Adsorbed layer on the checkerboard lattice, with V₁, V₂, V₂′, V₃ and V₅′

The infinite checkerboard lattice consists of the integer points (x, y) with x + y odd, with metric R² = x² + y². Only symmetries that also keep the grid of points with x and y both even count. Each site has an occupation n = 0 or 1, and H = Σ V nᵢnⱼ, counting each pair once, with couplings labelled by symmetry class. The particles model adatoms on the bridge sites of an fcc(100) face, ignoring any lower symmetry of the substrate.

class | R² | example | pairs per site
1 | 2 | (1,0) to (0,1) | 2
2 | 4 | (−1,0) to (1,0) | 1
2′ | 4 | (0,1) to (2,1) | 1
3 | 8 | (−1,0) to (1,2) | 2
5′ | 16 | (0,1) to (4,1) | 1

Bound the least energy per site E₀ at each coverage θ from 0 to 1/2, for (V₁, V₂, V₂′, V₃, V₅′) = (10, 1, 2, 2, 1), (10, 7, 2, 4, −3), (6, −2, 1, 1, 2) and (8, −4, 2, 2, 1).

With spatial averages θ = ⟨n⟩ and P = ⟨nᵢnⱼ⟩, the energy per site is E = 2V₁P₁ + V₂P₂ + V₂′P₂′ + 2V₃P₃ + V₅′P₅′. An inequality that holds in every state of a small cluster can be averaged over all the cluster's symmetry images. That makes it a linear constraint on these moments in any configuration, periodic or not. Below, a, b, c, … are the values on a cluster's sites, in order, and brackets give the classes of their pairs. Coexisting domains of two structures attain the chord between their points (θ, E). Kanamori's method proves a chord to be E₀ by writing E minus the chord as a sum of nonnegative terms.

For (10, 1, 2, 2, 1), E = 20P₁ + P₂ + 2P₂′ + 4P₃ + P₅′. A search of periodic cells suggests these structures, with moments (θ, P₁, P₂, P₂′, P₃, P₅′):
I: the empty lattice; (0, 0, 0, 0, 0, 0); E = 0
II: particles only where 2x − y ≡ 0 mod 5 (10-site √5×√5 cell); (1/5, 0, 0, 0, 0, 0); E = 0
III: particles only at (0,−1), (3,0), (0,1), (1,4), with periods (4,4), (4,−4) (16-site 2√2×2√2 cell); (1/4, 0, 1/8, 0, 0, 0); E = 1/8
IV: particles only where y ≡ 0 mod 3 (6-site cell); (1/3, 0, 1/6, 1/6, 0, 1/6); E = 2/3
V: particles only where y ≡ 0, 2, 5 mod 8 (8-site cell); (3/8, 0, 1/4, 1/4, 1/8, 1/8); E = 11/8
VI: particles only where x ≡ 0 mod 2 (2-site cell); (1/2, 0, 1/2, 1/2, 1/2, 1/2); E = 4

Chord I–II is exact, as E = 20P₁ + P₂ + 2P₂′ + 4P₃ + P₅′ ≥ 0.
On the centred square a (0,−1), b (2,−1), c (1,0), d (0,1), e (2,1) [ac, bc, cd, ce in class 1; ad, be in 2; ab, de in 2′; ae, bd in 3], the integer N = a+b+c+d+e has ⟨N⟩ = 5θ and ⟨N²⟩ = 5θ + 8P₁ + 4P₂ + 4P₂′ + 4P₃, so (N−1)(N−2) ≥ 0 gives L₁ = 1 − 5θ + 4P₁ + 2P₂ + 2P₂′ + 2P₃ ≥ 0.
Chord II–III is exact, as E − ((5/2)θ − 1/2) = (1/2)L₁ + 18P₁ + P₂′ + 3P₃ + P₅′ ≥ 0.
On the square a (1,0), b (0,1), c (2,1), d (1,2) [ab, ac, bd, cd in 1; ad, bc in 2′], N = a+b+c+d has ⟨N⟩ = 4θ and ⟨N²⟩ = 4θ + 8P₁ + 4P₂′, so (N−1)(N−2) ≥ 0 gives L₂ = 1 − 4θ + 4P₁ + 2P₂′ ≥ 0.
On a (0,−1), b (1,0), c (−2,1), d (2,1), e (3,2), f (1,4), add these lines, whose means follow the arrows:
  −(a + b + d + e) → −4θ
  ab + bd + de → 3P₁
  ac + ad + be + ef → 4P₃
  bf + cd → 2P₅′
  ae − cf → 0, in a further class 6, with R² = 18
Over 2⁶ states the least sum is −1, so L₃ = 1 − 4θ + 3P₁ + 4P₃ + 2P₅′ ≥ 0.
Chord III–IV is exact, as E − ((13/2)θ − 3/2) = (1/2)L₁ + (1/2)L₂ + (1/2)L₃ + (29/2)P₁ + P₃ ≥ 0.
On (0,−1), (1,0), (2,1) [ab, bc in 1; ac in 3], (a+b+c−1)(a+b+c−2) ≥ 0 gives L₄ = 1 − 3θ + 2P₁ + P₃ ≥ 0.
On a (0,−1), b (−2,1), c (0,1), d (2,1) [ac in 2; bc, cd in 2′; ab, ad in 3; bd in 5′], N = a+b−c+d has ⟨N⟩ = 2θ and ⟨N²⟩ = 4θ − 2P₂ − 4P₂′ + 4P₃ + 2P₅′, so N(N−1) ≥ 0 gives L₅ = θ − P₂ − 2P₂′ + 2P₃ + P₅′ ≥ 0.
On the square a (0,−1), b (−1,0), c (1,0), d (0,1) [ab, ac, bd, cd in 1; ad, bc in 2], N = a+b+c+d has ⟨N⟩ = 4θ and ⟨N²⟩ = 4θ + 8P₁ + 4P₂, so (N−1)(N−2) ≥ 0 gives L₆ = 1 − 4θ + 4P₁ + 2P₂ ≥ 0.
Chord IV–V is exact, as E − (17θ − 5) = 2L₂ + 2L₄ + L₅ + L₆ + 4P₁ ≥ 0.
On (−2,1), (0,1), (2,1) [ab, bc in 2′; ac in 5′], (a−b+c)(a−b+c−1) ≥ 0 gives L₇ = θ − 2P₂′ + P₅′ ≥ 0.
Chord V–VI is exact, as E − (21θ − 13/2) = 2L₂ + 4L₄ + (1/2)L₆ + L₇ + 2P₁ ≥ 0.

So at chemical potential μ the ground state has θ = 1/5 for 0 < μ < 5/2, θ = 1/4 for 5/2 < μ < 13/2, θ = 1/3 for 13/2 < μ < 17 and θ = 3/8 for 17 < μ < 21. A linear program at fixed θ also bounds E₀, starting from the range that the one-site moment leaves each term alone (Fréchet's inequalities). The table gives its bound at the θ of II, III, IV, V and VI as larger clusters are admitted, and the worst gap there, relative to the 3 by which VI beats a random arrangement with the same θ, which has E = 7.

θ | 1/5 | 1/4 | 1/3 | 3/8 | 1/2 | gap
each term alone (Fréchet) | 0 | 0 | 0 | 0 | 0 | 133%
plus L on ≤ 3 sites | 0 | 0 | 0 | 1/2 | 2 | 67%
plus L on ≤ 4 sites | 0 | 0 | 2/3 | 11/8 | 4 | 4.2%
plus L on ≤ 5 sites | 0 | 1/8 | 2/3 | 11/8 | 4 | 0
plus L on ≤ 6 sites | 0 | 1/8 | 2/3 | 11/8 | 4 | 0

For (10, 7, 2, 4, −3), E = 20P₁ + 7P₂ + 2P₂′ + 8P₃ − 3P₅′. The candidates are:
I: θ = 0, E = 0
VII: particles only at (1,0), with periods (4,0), (0,4) (8-site 2×2 cell); (1/8, 0, 0, 0, 0, 1/8); E = −3/8
VIII: particles only where y ≡ 1 mod 4 (4-site cell); (1/4, 0, 0, 1/4, 0, 1/4); E = −1/4
IV: θ = 1/3, E = 1
IX: particles only at (0,−3), (1,−2), (1,0), (0,1), (2,1), (1,4), (3,4), (0,7), with periods (4,0), (2,10) (20-site cell); (2/5, 1/10, 1/10, 1/4, 0, 3/10); E = 23/10
X: particles only at (1,0), (0,1), (2,1), (1,2), with periods (4,0), (0,4) (8-site 2×2 cell); (1/2, 1/4, 0, 1/2, 0, 1/2); E = 9/2

On (0,1), (4,1) [in class 5′], L₈ = ⟨b(1−a)⟩ = θ − P₅′ ≥ 0.
Chord I–VII is exact, as E + 3θ = 3L₈ + 20P₁ + 7P₂ + 2P₂′ + 8P₃ ≥ 0.
On a (−2,−1), b (0,−1), c (2,−1), d (−1,0), e (1,0), f (−2,1), g (0,1), k (2,1), l (−1,2), m (1,2), add:
  4(a + c) − 2(b + d + e + g + l + m) → −4θ
  6(ad + ce) + 2(bd + be + df + dg + eg + ek + fl + gl + gm + km) → 32P₁
  2(bg + de + lm) + af + ck → 8P₂
  2(dl + em) + ab + bc + fg + gk → 8P₂′
  2(dm + el) + ag + bf + bk + cg → 8P₃
  −2fk − 10ac → −12P₅′
  2(al + bl + bm + cm) − 4(ae + cd) → 0, in a further class 4, with R² = 10
Over 2¹⁰ states the least sum is −2, so L₉ = 1 − 2θ + 16P₁ + 4P₂ + 4P₂′ + 4P₃ − 6P₅′ ≥ 0.
Chord VII–VIII is exact, as E − (θ − 1/2) = (1/2)L₉ + 12P₁ + 5P₂ + 6P₃ ≥ 0.
On a (0,−1), b (−1,0), c (1,0), d (−2,1), e (0,1), f (2,1), g (1,2) [ab, ac, bd, be, ce, cf, eg, fg in 1; ae, bc in 2; cg, de, ef in 2′; ad, af, bg in 3; ag, bf, cd, dg in 4; df in 5′], N = a+b+c−d+e+f+g has ⟨N⟩ = 5θ and ⟨N²⟩ = 7θ + 12P₁ + 4P₂ + 2P₂′ + 2P₃ − 2P₅′, so (N−1)(N−2) ≥ 0 gives L₁₀ = 1 − 4θ + 6P₁ + 2P₂ + P₂′ + P₃ − P₅′ ≥ 0.
On a (0,−1), b (−1,0), c (1,0), d (−2,1), e (2,1), add:
  −2(a + b + c) → −6θ
  2(ab + ac + bd + ce) → 8P₁
  2bc → 2P₂
  ad + ae → 2P₃
  −2de → −2P₅′
Over 2⁵ states the least sum is −2, so L₁₁ = 1 − 3θ + 4P₁ + P₂ + P₃ − P₅′ ≥ 0.
Chord VIII–IV is exact, as E − (15θ − 4) = L₆ + 2L₁₀ + L₁₁ + 5P₃ ≥ 0.
On a (0,−1), b (−1,0), c (1,0), d (−2,1), e (0,1), f (2,1), g (−1,2), k (1,2), add:
  −4(g + k) − 8(b + c + e) − 10a → −42θ
  6(ab + ac + bd + cf) + 4(be + ce) + 2(dg + eg + ek + fk) → 40P₁
  6ae + 4bc + 2gk → 12P₂
  2(bg + ck + de + ef) → 8P₂′
  3(ad + af) + 2(bk + cg) → 10P₃
  −8df → −8P₅′
  2(ag + ak) − 2(bf + cd) → 0, in class 4
Over 2⁸ states the least sum is −12, so L₁₂ = 6 − 21θ + 20P₁ + 6P₂ + 4P₂′ + 5P₃ − 4P₅′ ≥ 0.
Chord IV–IX is exact, as E − ((39/2)θ − 11/2) = (3/2)L₆ + L₁₁ + (1/2)L₁₂ + (9/2)P₃ ≥ 0.
On a (0,−1), b (2,−1), c (−1,0), d (1,0), e (0,1), f (2,1), g (1,2), add:
  −b − 2(a + c + d + e + f) → −11θ
  ac + ad + bd + ce + de + df → 6P₁
  ae + bf + cd → 3P₂
  ab + ef → 2P₂′
  af + be + cg → 3P₃
  cf − bg → 0, in class 4
Over 2⁷ states the least sum is −3, so L₁₃ = 3 − 11θ + 6P₁ + 3P₂ + 2P₂′ + 3P₃ ≥ 0.
Chord IX–X is exact, as E − (22θ − 13/2) = (1/2)L₆ + 3L₁₁ + L₁₃ + 2P₃ ≥ 0.
So θ = 1/8 for −3 < μ < 1, θ = 1/4 for 1 < μ < 15, θ = 1/3 for 15 < μ < 39/2 and θ = 2/5 for 39/2 < μ < 22. At θ = 1/2 the linear program's bound, with Fréchet's inequalities always kept, drops from 9/2 to 17/4 without L₁₃. No other single L matters there.

For (6, −2, 1, 1, 2), E = 12P₁ − 2P₂ + P₂′ + 2P₃ + 2P₅′. The candidates are:
I: θ = 0, E = 0
XI: particles only where y ≡ 0 mod 6 (6-site cell); (1/6, 0, 1/6, 0, 0, 0); E = −1/3
XII: particles only at (0,1), (−1,4), (1,4), (3,4), with periods (6,0), (0,6) (18-site 3×3 cell); (2/9, 0, 1/6, 0, 0, 0); E = −1/3
XIII: particles only where 3x + 2y ≡ 0, 3, 6, 9, 15, 21 mod 24 (24-site cell); (1/4, 0, 1/6, 1/24, 0, 0); E = −7/24
XIV: particles only at (0,−3), (3,−2), (−2,−1), (0,−1), (3,0), (5,0), (−2,1), (0,1), (4,3), (−1,4), (1,4), (1,6), with periods (6,6), (6,−6) (36-site 3√2×3√2 cell); (1/3, 0, 2/9, 1/6, 1/9, 0); E = −1/18
V: θ = 3/8, E = 1/4
VI: θ = 1/2, E = 3/2

On (−1,0), (1,0), (1,2) [ab in 2; bc in 2′; ac in 3], (b+c−a)(b+c−a−1) ≥ 0 gives L₁₄ = θ − P₂ + P₂′ − P₃ ≥ 0.
Chord I–XI is exact, as E + 2θ = (1/3)L₅ + (5/3)L₁₄ + 12P₁ + 3P₃ + (5/3)P₅′ ≥ 0.
On a (1,−2), b (0,−1), c (2,−1), d (−1,0), e (1,0), f (−2,1), g (0,1), k (2,1), l (−1,2), m (1,2), add:
  c + l − (a + f) → 0
  2km + ab + ac + df + eg + ek + fl + gm → 9P₁
  −(bg + de) − 2(ck + lm) → −6P₂
  ad + bf + cg + el → 4P₃
  am + fk → 2P₅′
  af − cl → 0, in class 6
Over 2¹⁰ states the least sum is −1, so L₁₅ = 1 + 9P₁ − 6P₂ + 4P₃ + 2P₅′ ≥ 0.
Chord XI–XII is exact, as E + 1/3 = (1/3)L₁₅ + 9P₁ + P₂′ + (2/3)P₃ + (4/3)P₅′ ≥ 0.
On a (−1,0), b (1,0), c (−2,1), d (0,1), e (2,1), f (1,2), add:
  b − (c + d + e + f) → −3θ
  2ac + bd + be + df + ef → 6P₁
  −2ab → −2P₂
  cd + de → 2P₂′
  af → P₃
  ce → P₅′
  cf − bc → 0, in class 4
Over 2⁶ states the least sum is −1, so L₁₆ = 1 − 3θ + 6P₁ − 2P₂ + 2P₂′ + P₃ + P₅′ ≥ 0.
Chord XII–XIII is exact, as E − ((3/2)θ − 2/3) = (1/6)L₁₅ + (1/2)L₁₆ + (15/2)P₁ + (5/6)P₃ + (7/6)P₅′ ≥ 0.
Chord XIII–XIV is not proved: E − ((17/6)θ − 97/96) = (1/8)L₂ + (3/32)L₃ + (5/12)L₅ + (19/24)L₁₆ + (207/32)P₁ + (29/48)P₅′ ≥ 0 falls 1/96 short, at moments (5/16, 0, 3/16, 1/8, 1/16, 0) for which no structure was found.
On (1,0), (3,0), (0,1) [ac in 1; ab in 2; bc in 4], (a−b+c)(a−b+c−1) ≥ 0 gives θ + P₁ − P₂ − P₄ ≥ 0. On the parallelogram a (1,0), b (0,1), c (4,1), d (3,2) [ab, cd in 1; ad in 3; ac, bd in 4; bc in 5′], N = a+b+c+d has ⟨N⟩ = 4θ and ⟨N²⟩ = 4θ + 4P₁ + 2P₃ + 2P₅′ + 4P₄, so (N−1)(N−2) ≥ 0 gives 1 − 4θ + 2P₁ + P₃ + P₅′ + 2P₄ ≥ 0. Adding these two with weights 2 and 1 cancels P₄ and leaves L₁₇ = 1 − 2θ + 4P₁ − 2P₂ + P₃ + P₅′ ≥ 0.
Chord XIV–V is exact, as E − ((22/3)θ − 5/2) = (11/6)L₂ + (2/3)L₅ + (2/3)L₇ + (2/3)L₁₇ + 2P₁ ≥ 0.
Chord V–VI is exact, as E − (10θ − 7/2) = (3/2)L₂ + L₄ + L₇ + L₁₇ ≥ 0.
So θ = 1/6 for −2 < μ < 0, θ = 2/9 for 0 < μ < 3/2 and θ = 3/8 for 22/3 < μ < 10. This leaves out the structures next to an unproved chord. At θ = 1/2 the linear program's bound drops from 3/2 to 7/6 without L₂, 4/3 without L₄, 4/3 without L₇ and 5/4 without L₁₇. No other single L matters there.

For (8, −4, 2, 2, 1), E = 16P₁ − 4P₂ + 2P₂′ + 4P₃ + P₅′. The candidates are:
I: θ = 0, E = 0
XI: θ = 1/6, E = −2/3
XV: particles only where y ≡ 0 mod 4 (4-site cell); (1/4, 0, 1/4, 0, 0, 1/4); E = −3/4
V: θ = 3/8, E = 1/8
VI: θ = 1/2, E = 3/2

Chord I–XI is exact, as E + 4θ = (2/3)L₅ + (10/3)L₁₄ + 16P₁ + 6P₃ + (1/3)P₅′ ≥ 0.
Chord XI–XV is exact, as E − (−θ − 1/2) = L₁₄ + (1/2)L₁₅ + (23/2)P₁ + P₂′ + 3P₃ ≥ 0.
On the sites of L₁₄, (a−b+c)(a−b+c−1) ≥ 0 gives L₁₈ = θ − P₂ − P₂′ + P₃ ≥ 0.
On a (0,−1), b (−1,0), c (1,0), d (−2,1), e (0,1), f (2,1), g (1,2), add:
  c − (d + f + g) → −2θ
  2bd + ac + cf + eg + fg → 6P₁
  −ae − 2bc → −3P₂
  ad + af + bg → 3P₃
  df → P₅′
  dg − cd → 0, in class 4
Over 2⁷ states the least sum is −1, so L₁₉ = 1 − 2θ + 6P₁ − 3P₂ + 3P₃ + P₅′ ≥ 0.
Chord XV–V is exact, as E − (7θ − 5/2) = (3/2)L₂ + L₁₈ + L₁₉ + 4P₁ ≥ 0.
Chord V–VI is exact, as E − (11θ − 4) = 4L₂ + L₇ + 4L₁₈ ≥ 0.
So θ = 1/6 for −4 < μ < −1, θ = 1/4 for −1 < μ < 7 and θ = 3/8 for 7 < μ < 11.

The searches whose results were kept took 1 s.